The third gap of the optical lattice 0.8 cos 2x

An atom on the infinite line has H = −d²/dx² + V with V = 0.8 cos 2x, of period π, in recoil units. Bound the gap between bands 3 and 4.

Bounds are rounded outwards (lower ones down, upper ones up). Percentages, and bounds on the gap for this V, come from the printed numbers.

V is even, so by Floquet theory gap n lies between the levels aₙ and bₙ that grow out of cos nx and sin nx. Here they are a₃ and b₃, of antiperiod π. Adding the amplitudes gives V ≥ v = −0.8.

a₃ is the second level among cos x, cos 3x, cos 5x, …, where
V cos x = 0.4 cos x + 0.4 cos 3x
V cos 3x = 0.4 cos x + 0.4 cos 5x
V cos 5x = 0.4 cos 3x + 0.4 cos 7x
Twice the mean of f(H − E)g, for f and g up to cos 5x, is the matrix

  [1.4 − E, 0.4, 0]
  [0.4, 9 − E, 0.4]
  [0, 0.4, 25 − E]

At E = 9.011016 its pivots in Gaussian elimination (exact in sign) are −7.61, 0.0100 and −0.00117. As two are negative, min–max gives a₃ < 9.011016. On the omitted waves H − E ≥ q² + v − E, where q ≥ 7 is the wave number. So the Schur complement is at least the matrix minus Σ uuᵀ/(q² + v − E), with u each wave's column of couplings. For the lower bound take E = 9.011012:

omitted | u | denominator
cos 7x | (0, 0, 0.4) | 49 − 0.8 − 9.011012 = 39.188988

The entries that change are
(3, 3): 15.988988 − 0.16/39.188988 ≈ 15.9849052

The pivots become −7.61, 0.0100 and 0.00116. As only one is negative, a₃ ≥ 9.011012.

b₃ is the second level among sin x, sin 3x, sin 5x, …, where
V sin x = −0.4 sin x + 0.4 sin 3x
V sin 3x = 0.4 sin x + 0.4 sin 5x
V sin 5x = 0.4 sin 3x + 0.4 sin 7x
Up to sin 5x the matrix is

  [0.6 − E, 0.4, 0]
  [0.4, 9 − E, 0.4]
  [0, 0.4, 25 − E]

At E = 9.009022 its pivots are −8.41, 0.0100 and −0.000734. As two are negative, b₃ < 9.009022. For the lower bound take E = 9.009018:

omitted | u | denominator
sin 7x | (0, 0, 0.4) | 49 − 0.8 − 9.009018 = 39.190982

The entries that change are
(3, 3): 15.990982 − 0.16/39.190982 ≈ 15.9868994

The pivots become −8.41, 0.0100 and 0.00159. As only one is negative, b₃ ≥ 9.009018.

So 0.00199 ≤ a₃ − b₃ ≤ 0.001998. With other numbers of waves in each sector:

waves | b₃ | a₃ | uncertainty/gap | time
2 | [9.008, 9.020] | [9.010, 9.021] | 1154% | 3 ms
3 | [9.0090189, 9.0090216] | [9.0110127, 9.0110153] | 0.27% | 2 ms
4 | [9.00901904, 9.00901905] | [9.01101277, 9.01101278] | 0.0010% | 2 ms

The gap therefore lies in [0.00199372, 0.00199374].

Perturbatively, a₃ − b₃ is about twice the amplitude for scattering from wave number −3 to 3. Keeping only forward steps:
−3 → −1 → 1 → 3: 0.4×0.4×0.4/(8×8) ≈ 0.00100
Twice that is about 0.00200, which is 1.00 times the true value.

Changing one amplitude:

amplitude of cos 2x | a₃ − b₃
0.2 | [0.000031, 0.000032]
0.4 | [0.000249, 0.000250]
0.8 | [0.00199, 0.00200]
1.6 | [0.0157, 0.0158]